Casimir bounds for spins 1/2 and 5/2 on a cube

Sites 1, 3, 5, 7 have spin s = 1/2; sites 2, 4, 6, 8 have spin s = 5/2. H = Σ J Sᵢ·Sⱼ over 12 bonds:
J = 3 on 1–4, 3–4, 3–8, 4–5, 5–8, 7–8
J = 2 on 1–2, 1–6, 2–3, 2–7, 5–6, 6–7
Bound E₀, the lowest of its 20,736 energies, by splitting H into solvable pieces.

Bounds are rounded outwards (lower ones down, upper ones up). Gaps, the slack and its shares come from the printed numbers.

If H is a sum of pieces, E₀ is at least the sum of their lowest eigenvalues. S(A) sums the spins on the sites A, so S(A)² = Σ s(s+1) + 2Σ Sᵢ·Sⱼ. Two such spins of sizes a and b, coupled to c (written a ⊗ b → c), have S(A)·S(B) = [c(c+1) − a(a+1) − b(b+1)]/2. Images are under the 4 symmetries generated by (2 6)(3 5) and (1 7)(4 8).

Minimizing each bond, E₀ ≥ −6×2×(1/2)×(5/2 + 1) − 6×3×(1/2)×(5/2 + 1) = −52.5. That would need S₁·S(2,4,6) = −3×1.75 = −5.25, below its minimum −4.25.

A star is a site with some of its neighbours. A linear program shares the couplings among stars:
  S₁·S(2,4,6) ≥ −(1/2)×(15/2 + 1) = −4.25; likewise S₇·S(2,6,8)
  2 S₃·S(2,4,8) ≥ −2×(1/2)×(15/2 + 1) = −8.5; likewise S₅·S(4,6,8)
  S₁·S(2,4) ≥ −(1/2)×(5 + 1) = −3; likewise S₁·S(4,6), S₇·S(2,8) and S₇·S(6,8)
  S₃·S(4,8) ≥ −(1/2)×(5 + 1) = −3; likewise S₅·S(4,8)
Pairs in several pieces get their full J: 2×1 = 2 on 1–2; 3×1 = 3 on 1–4; 2 + 1 = 3 on 3–4 (and pairs equivalent by symmetry). So E₀ ≥ −2×4.25 − 2×8.5 − 4×3 − 2×3 = −43.5. Bicliques such as S(1,3)·S(2,4) gain nothing.

Any state's mean energy bounds E₀ from above. A collinear state with 2, 4, 6, 8 down satisfies every bond and gives −6×3.75 − 6×2.5 = −37.5. In a coupled state Sᵢ acts as gᵢS(A) (projection theorem), with g = 1 at first. Joining A to B adds the energy K times the product S(A)·S(B), where K = Σ J gᵢgⱼ over the bonds between them:
  Align S(1,3,7) to 3/2: g = 1/3.
  Align S(4,6,8) to 15/2: g = 1/3.
  S(4,6,8) with S₅, 15/2 ⊗ 1/2 → 7: product (56 − 63.75 − 0.75)/2 = −4.25, K = 2×3×(1/3) + 2×(1/3) = 8/3, energy −34/3; g scales by (63.75 − 4.25)/56 = 17/16 and −1/16.
  S₂ with S(4,5,6,8), 5/2 ⊗ 7 → 19/2: product (99.75 − 8.75 − 56)/2 = 17.5, K = 0, energy 0; g scales by (8.75 + 17.5)/99.75 = 5/19 and 14/19.
  S(1,3,7) with S(2,4,5,6,8), 3/2 ⊗ 19/2 → 8: product (72 − 3.75 − 99.75)/2 = −15.75, K = 3×2×(5/19)×(1/3) + 4×3×(119/456)×(1/3) + 2×2×(119/456)×(1/3) = 328/171, energy −574/19.
So E₀ ≤ −34/3 − 574/19 = −2368/57, with S = 8.

method | certified E₀ | relative gap to −42.487
12 bonds | ≥ −52.500 | 24%
+ 32 stars | ≥ −43.500 | 2.4%
+ 6 bicliques | ≥ −43.500 | 2.4%
+ mixtures of S(A)², S(B)², S(A)·S(B) (0.1 s) | ≥ −43.500 | 2.4%
SDP, ⟨O†O⟩ ≥ 0 for O linear in the spins (12 moments, <0.1 s) | ≥ −76.853 | 81%
SDP, O quadratic (107 moments, 0.1 s) | ≥ −42.506 | 0.045%
collinear | ≤ −37.500 | 12%
coupled | ≤ −41.543 | 2.2%
diagonalization (blocks ≤ 360, 0.2 s) | −42.488 to −42.487 | 0

Uncertified ⟨Sᵢ·Sⱼ⟩, averaged over images, in the ground state (coupled state in brackets): −1.36 (−1.38) on 1–2, −1.49 (−1.37) on 1–4, −1.33 (−1.40) on 2–3, −1.44 (−1.39) on 3–4. The last split's slack, −42.487 + 43.5 = 1.013, divides among its pieces by how far their means in that state (from unrounded correlations) exceed their minima:
piece | mean | minimum | share with images
S₁·S(2,4) | −2.854 | −3 | 58%
S₃·S(4,8) | −2.886 | −3 | 23%
2 S₃·S(2,4,8) | −8.432 | −8.5 | 13%
S₁·S(2,4,6) | −4.217 | −4.25 | 7%
Rounding makes the shares total 101%.

Diagonalization finds S = 8 for the ground state. It puts other total spins, led by 7, above −39.776, so at least 2.711 higher.